Casimir inequalities for the spin-(1, ½, ½, ½) Heisenberg chain of corner-sharing triangular bipyramids

Each cell n ∈ ℤ has spins aₙ, bₙ, cₙ and dₙ of lengths 1, ½, ½ and ½ (ħ = 1), and

H = Σₙ [−4 (aₙ·bₙ + aₙ·cₙ + aₙ·dₙ + bₙ·aₙ₊₁ + cₙ·aₙ₊₁ + dₙ·aₙ₊₁) + bₙ·cₙ + bₙ·dₙ + cₙ·dₙ].

Bound the ground-state energy per cell, e, in exact rationals by adding angular momenta.

Averaged over n, let x = ⟨aₙ·bₙ + aₙ·cₙ + aₙ·dₙ + bₙ·aₙ₊₁ + cₙ·aₙ₊₁ + dₙ·aₙ₊₁⟩/6 and y = ⟨bₙ·cₙ + bₙ·dₙ + cₙ·dₙ⟩/3, so that e = −24x + 3y. A block here is two groups of spins, with one coupling inside each and one between them. The pairs in a group of total length A add up to [A(A + 1) − Σs(s + 1)]/2, and groups of lengths A ≥ B have a scalar product in [−B(A + 1), AB]. A block's lowest level, averaged over its images under the lattice's symmetries, is a linear inequality on the means, and a linear program combines these.

Single bonds give x ≤ 1/2 and y ≥ −3/4, so e ≥ −12 − 9/4 = −57/4 = −14.25.

Blocks of three spins:
- With b₁ + c₁ of length 0 or 1, −a₁·(b₁ + c₁) + b₁·c₁ is at least 0 − 3/4 = −3/4 or −1 + 1/4 = −3/4, so −2x + y ≥ −3/4 (the last optimum had −7/4).
Then e = −18x + 3(−2x + y) ≥ −9 − 9/4 = −45/4 = −11.25. An optimal point is x = 1/2, y = 1/4.

From above, take products of blocks in which two groups at full length are coupled to their least total spin. The projection theorem gives the moments, and a bond between blocks has their product. Periods of 1 and 2 cells were searched.
- Single spins, repeated every cell: point a₁, b₁, c₁, d₁ up. Then x = 1/2 and y = 1/4, so e ≤ −45/4 = −11.25.

The bounds meet: e = −45/4 exactly, and the last trial state is a ground state. Every ground state has x = 1/2 and −2x + y = −3/4.

With coupling J on the y bonds, e = −24x + 3Jy. Other blocks then matter too:
- With b₁ + c₁ + d₁ of length ½ or 3/2, −3 a₁·(b₁ + c₁ + d₁) + 2 (b₁·c₁ + b₁·d₁ + c₁·d₁) is at least −3/2 − 3/2 = −3 or −9/2 + 3/2 = −3, so −3x + 2y ≥ −1.
- (b₁ + c₁ + d₁)² ≥ 3/4 (spin ½ or more) puts its three pairs' sum at or above (3/4 − 3×3/4)/2, so y ≥ −1/4.

J | optimal x, y | e ≥
0 to 16/3 | 1/2, 1/4 | −12 + (3/4)J
16/3 to 16 | 1/6, −1/4 | −4 − (3/4)J

The trial state that gave −45/4 now has energy −12 + (3/4)J, so it is a ground state for 0 ≤ J ≤ 16/3.